N-representability conditions beyond T1 and T2: one B–H σ bond and two B–N π bonds of iminoborane with its B–N bond stretched to 2.15 Å

Iminoborane (BH₂N, SMILES B=N), with its B–N bond stretched from 1.24 to 2.15 Å. It lies along z. Bond lengths in Å: B–H3 1.14. We keep 6 electrons in 6 localized RHF/6-31G* orbitals, and freeze the other 8. Filled in the mean field: 1 = σ(B–H3), 2 = πx(B–N), 3 = πy(B–N). Empty: 4 = πx*(B–N), 5 = πy*(B–N), 6 = σ*(B–H3).

H = Σ h_pq E_pq + ½ Σ (pq|rs)(E_pq E_rs − δ_qr E_ps), where E_pq = a_p†a_q + b_p†b_q, and a and b annihilate up and down electrons. Our bounds are for this finite model, defined by these rounded integrals, with h_pq = h_qp, (pq|rs) = (qp|rs) = (rs|pq) and all others zero. All energies are in millihartree.
h11 = −2235, h22 = −2090, h33 = −2090, h44 = −1859, h55 = −1859, h66 = −1365, h16 = −72, h24 = 162, h35 = 162
(11|11) = 639, (11|22) = 215, (11|33) = 215, (11|44) = 386, (11|55) = 386, (11|66) = 609, (22|22) = 496, (22|33) = 453, (22|44) = 332, (22|55) = 313, (22|66) = 217, (33|33) = 496, (33|44) = 313, (33|55) = 332, (33|66) = 217, (44|44) = 420, (44|55) = 382, (44|66) = 374, (55|55) = 420, (55|66) = 374, (66|66) = 635
(12|12) = 7, (13|13) = 7, (14|14) = 42, (15|15) = 42, (16|16) = 139, (23|23) = 22, (24|24) = 105, (25|25) = 9, (26|26) = 4, (34|34) = 9, (35|35) = 105, (36|36) = 4, (45|45) = 19, (46|46) = 28, (56|56) = 28
(11|16) = −31, (11|24) = 88, (11|35) = 88, (22|16) = 28, (22|24) = −121, (22|35) = −104, (33|16) = 28, (33|24) = −104, (33|35) = −121, (44|16) = 64, (44|24) = 36, (44|35) = 27, (55|16) = 64, (55|24) = 27, (55|35) = 36, (66|16) = −75, (66|24) = 81, (66|35) = 81
(12|14) = 17, (12|26) = 4, (12|46) = 12, (13|15) = 17, (13|36) = 4, (13|56) = 12, (14|26) = 11, (14|46) = 31, (15|36) = 11, (15|56) = 31, (16|24) = 18, (16|35) = 18, (23|25) = −8, (23|34) = −8, (23|45) = 10, (24|35) = 88, (25|34) = 9, (25|45) = 4, (26|46) = 10, (34|45) = 4, (36|56) = 10

We want a narrow window on the energy E of the lowest singlet. What should we reach for if even the three-index conditions T1 and T2 aren't enough? The variational 2-RDM (two-electron reduced density matrix) lower bound, or bootstrap, is a semidefinite program. Its unknowns are the one- and two-body moments (expectation values), and it minimizes ⟨H⟩ under conditions that the true state meets. The moments that it finds, the minimizer, need not be those of any state. They can be taken real, and averaged over spin rotations and the changes of orbitals' signs that leave H unchanged. We start with the sum rules ⟨N⟩ = 6, ⟨E_pq N⟩ = 6⟨E_pq⟩ and ⟨S²⟩ = 0, and with ⟨O†O⟩ ≥ 0 for every O that removes two electrons (the P condition), adds two (Q) or moves one (G). Once we have added the three-index conditions, we set a target for the gap. At each step we try several further conditions, and keep the cheapest that meets the target, or else the cheapest that gains at least nine tenths as much as the best.

For orbital 1, say, α1 = a1†a1, β1 = b1†b1, α1′ = 1 − α1, n1 = E11, m1 = 2 − n1, S1 is its spin, and z1, s1 and d1 project on zero, single and double occupation. A configuration lists the number of electrons in each orbital. The upper bound comes from a trial state, here the lowest singlet eigenvector, at −7861.541. Its main configurations, with their weights rounded down, are 222000 75.0%, 211110 9.4%, 202200 3.8%, 220020 3.8%, 212100 1.7%, 221010 1.7%. Numbers are computed in floating point unless they are called proved. Proved bounds are rounded outwards. Unproved energies and gains can be off by 1 in their last digit, as we round them so that they add up. Working uses the printed numbers, an expectation value given without working uses the unrounded moments, and a 0 may be a small number rounded.

P, Q and G give −7869.818, which leaves a gap of 8.277. We show a few of the moments, rounded, in units of 10⁻⁴. We mostly pick ones that differ a lot from the trial state's, or that a test below depends on.
moment | meaning | trial state | minimizer
d6 | σ*(B–H3) doubly occupied | 62 | 83
z1 | σ(B–H3) empty | 79 | 114
m1n6 | holes in σ(B–H3) times electrons in σ*(B–H3) | 277 | 416
S2·S3 | spin correlation of πx(B–N) and πy(B–N) | −110 | −264
S4·S5 | spin correlation of πx*(B–N) and πy*(B–N) | −110 | −276
E21E64 | electrons from σ(B–H3) to πx(B–N) and from πx*(B–N) to σ*(B–H3) | −251 | −577
E42E53 | electrons from πx(B–N) to πx*(B–N) and from πy(B–N) to πy*(B–N) | −4473 | −4925
Against the trial state, the minimizer changes the terms of H that move no electrons by +6.87. Among the others, it saves most on moving two electrons from πx(B–N) and πy(B–N) to πx*(B–N) and πy*(B–N) (−8.69), then a pair from πx(B–N) to πx*(B–N) (−6.76), then a pair from πy(B–N) to πy*(B–N) (−6.76).

Erdahl's T1 condition is ⟨O†O + OO†⟩ ≥ 0 for any sum O of products of three annihilators. The three-body terms cancel. T2 is like T1, but for products of a creator followed by two annihilators. The negative eigenvalues of the whole T1 matrix, over spin orbitals, add up to −1145 in those units, with most weight on products of the orbitals 146 (8%), 156 (8%), 126 (6%) and 136 (6%). Those of T2 add up to −6112, led by 1†16 (3%), 4†24 (3%), 5†35 (3%) and 2†24 (3%).

To find the numbered tests, we scan thousands of simple inequalities at the minimizer, and pick a few that it breaks, favouring short ones with a large estimated gain. For contrast, we sometimes add one that it meets.

(1) X = m1 − n6, or 2 less the electrons in σ(B–H3) and σ*(B–H3), takes integer values, so X² ≥ X.
⟨X⟩ = ⟨m1 − n6⟩ = 236 − 210 = 26
⟨X²⟩ = ⟨m1 + n6 + 2 z1 + 2 d6 − 2 m1n6⟩ = 236 + 210 + 2(114) + 2(83) − 2(416) = 8
⟨½X(X − 1)⟩ = ½(8) − ½(26) = −9, which is impossible. The trial state gives 17.5.

(2) This tests the amplitude for moving two electrons from σ(B–H3) and πx*(B–N) to πx(B–N) and σ*(B–H3) with the T2 operators u = b1†a1a6, v = b2†a1a4 and w = b3†a1a5, writing (u,v) for ⟨u†v + vu†⟩.
(u,u) = ⟨α1β1′α6 + α1′β1α6′⟩ = ⟨½ m1 − z1 + ⅔ S1·S6⟩ = ½(236) − 114 + ⅔(−3) = 2
(v,v) = ⟨α1β2′α4 + α1′β2α4′⟩ = ⟨½ m1 − ¼ m1m2 − ¼ m1n4 + ¼ m2n4 + ⅓ S1·S2 + ⅓ S1·S4 + ⅓ S2·S4⟩ = ½(236) − ¼(163) − ¼(187) + ¼(3906) + ⅓(−8) + ⅓(7) + ⅓(−869) = 717
(w,w) = ⟨α1β3′α5 + α1′β3α5′⟩ = ⟨½ m1 − ¼ m1m3 − ¼ m1n5 + ¼ m3n5 + ⅓ S1·S3 + ⅓ S1·S5 + ⅓ S3·S5⟩ = ½(236) − ¼(163) − ¼(187) + ¼(3906) + ⅓(−8) + ⅓(7) + ⅓(−869) = 717
(u,v) = ⟨−a6†b2†b1a4⟩ = ⟨−⅓ E21E64 − ⅙ E61E24⟩ = −⅓(−577) − ⅙(374) = 130
(u,w) = ⟨−a6†b3†b1a5⟩ = ⟨−⅓ E31E65 − ⅙ E61E35⟩ = −⅓(−577) − ⅙(374) = 130
(v,w) = ⟨−a5†b2†b3a4⟩ = ⟨−⅓ E23E54 − ⅙ E53E24⟩ = −⅓(−2384) − ⅙(3339) ≈ 238
For O = 10u − v − w, (O,O) = 100(2) + 717 + 717 − 20(130) − 20(130) + 2(238) = −3090, which is impossible. The trial state gives 565.

T2′ extends T2 by letting each of its two squares add its own single annihilators, on any of the same orbitals, to O.
Adding all of T1, which costs 2695, leaves 4.944. Adding all of T2′ as well, which costs 30201, leaves 0.815.

Step 1. Together they give −7862.356, which leaves a gap of 0.815. We set a target of 0.1.
moment | meaning | trial state | minimizer
m2m3 | holes in πx(B–N) times holes in πy(B–N) | 1636 | 1833
S2·S5 | spin correlation of πx(B–N) and πy*(B–N) | 95 | 51
S3·S4 | spin correlation of πy(B–N) and πx*(B–N) | 95 | 51
E42E53 | electrons from πx(B–N) to πx*(B–N) and from πy(B–N) to πy*(B–N) | −4473 | −4709
E53E24 | electrons from πy(B–N) to πy*(B–N) and from πx*(B–N) to πx(B–N) | 3077 | 2965
Against the trial state, the minimizer changes the terms of H that move no electrons by +7.49. Among the others, it saves most on moving two electrons from πx(B–N) and πy(B–N) to πx*(B–N) and πy*(B–N) (−3.91), then two electrons from πy(B–N) and πx*(B–N) to πx(B–N) and πy*(B–N) (−1.89).

(3) The spin of σ*(B–H3) can't pair fully with πx*(B–N) and πy*(B–N) at once. They have spin j ≤ 1, and its product with a spin ½ is at least −(j + 1)/2. So S6·(S4 + S5) ≥ −s6.
⟨s6 + S4·S6 + S5·S6⟩ = 32 + (−13) + (−13) = 6, so it holds. The trial state gives 9.8.

We can ask that a few orbitals have a positive reduced density matrix, with only the electron numbers and spins that the other orbitals can complete. Its higher moments are new unknowns, shared with any other condition on those orbitals. Three-positivity is ⟨O†O⟩ ≥ 0 for every O with terms of degree one and three, with the three-body moments as new unknowns.
A condition's cost is its number of Lagrange multipliers: one for an equation or inequality, and r(r + 1)/2 for each spin block with r rows, which makes 2034 for P, Q and G. Its least eigenvalue is that of its matrix at the current minimizer, in the moments' units, with a row for each distinct product of operators. Its gain is the rise in the bound when we add it and solve again. A density matrix has a row for each allowed state. Higher moments are chosen to make the least eigenvalue as large as possible, even where kept conditions share them.
To search for good orbitals for a type and size of condition, we find its least eigenvalue on up to 20 sets, and try those where it is lowest. Other candidates may just take the orbitals of a numbered test.
condition | cost | least eigenvalue | gain
density matrix of {3,4,5} | 105 | −0.01 | 0.001
density matrix of {1,2,4,6} | 860 | −0.08 | 0.011
density matrix of {1,3,5,6} | 860 | −0.08 | 0.011
density matrix of {2,3,4,5} | 860 | −2.3 | 0.701
density matrices of all triples | 2100 | −0.33 | 0.031
three-positivity on {2,3,4,5} | 5732 | −20 | 0.632
three-positivity on {1,2,3,4,5} | 21330 | −21 | 0.642
three-positivity on {2,3,4,5,6} | 21330 | −20 | 0.635
We keep the density matrix of {2,3,4,5}, and the gap falls to 0.114.

Step 2. The unit is now 10⁻⁵.
moment | meaning | trial state | minimizer
S2·S6 | spin correlation of πx(B–N) and σ*(B–H3) | −24 | −8
S3·S6 | spin correlation of πy(B–N) and σ*(B–H3) | −24 | −8
S4·S6 | spin correlation of πx*(B–N) and σ*(B–H3) | −99 | −119
E42E53 | electrons from πx(B–N) to πx*(B–N) and from πy(B–N) to πy*(B–N) | −44731 | −44905
E61E42 | electrons from σ(B–H3) to σ*(B–H3) and from πx(B–N) to πx*(B–N) | −1706 | −2074

The Brillouin conditions are ⟨[H, E_pq]⟩ = 0, which holds in any eigenstate.
condition | cost | least eigenvalue | gain
Brillouin conditions | 15 | – | 0.000
density matrix of {1,2,6} | 105 | 0 | 0.000
density matrix of {1,2,3,6} | 860 | 0 | 0.000
density matrix of {1,2,4,6} | 860 | −0.41 | 0.008
density matrix of {1,3,5,6} | 860 | −0.41 | 0.008
three-positivity on {1,2,4,6} | 5732 | −3.3 | 0.003
three-positivity on {1,2,3,4,5} | 21330 | −0.08 | 0.018
three-positivity on {1,2,4,5,6} | 21330 | −3.9 | 0.007
three-positivity on {1,3,4,5,6} | 21330 | −3.9 | 0.007
The last addition has cut the gain of three-positivity on {1,2,3,4,5} from 0.642 to 0.018. We keep three-positivity on {1,2,3,4,5}, and the gap falls to 0.096.

These two additions cost 22190, and meet the target. Leaving out each addition in turn would lose 0.077 and 0.018. With our additions but without T2′, the gap would be 0.830.

For the conditions that we kept, the Lagrange multipliers write H as a constant plus terms with nonnegative expectation values (a sum-of-squares certificate, too long to print). Rounding them and the trial state, checking in exact arithmetic and rounding the result outwards proves −7861.637 ≤ E ≤ −7861.541.
Evaluating the certificate in the trial state shows where the remaining gap is, rounded so as to add up: 0.001 in P, 0.007 in G, 0.028 in all of T2′, 0.035 in the density matrix of {2,3,4,5} and 0.025 in three-positivity on {1,2,3,4,5}. The other conditions have under 0.001 each.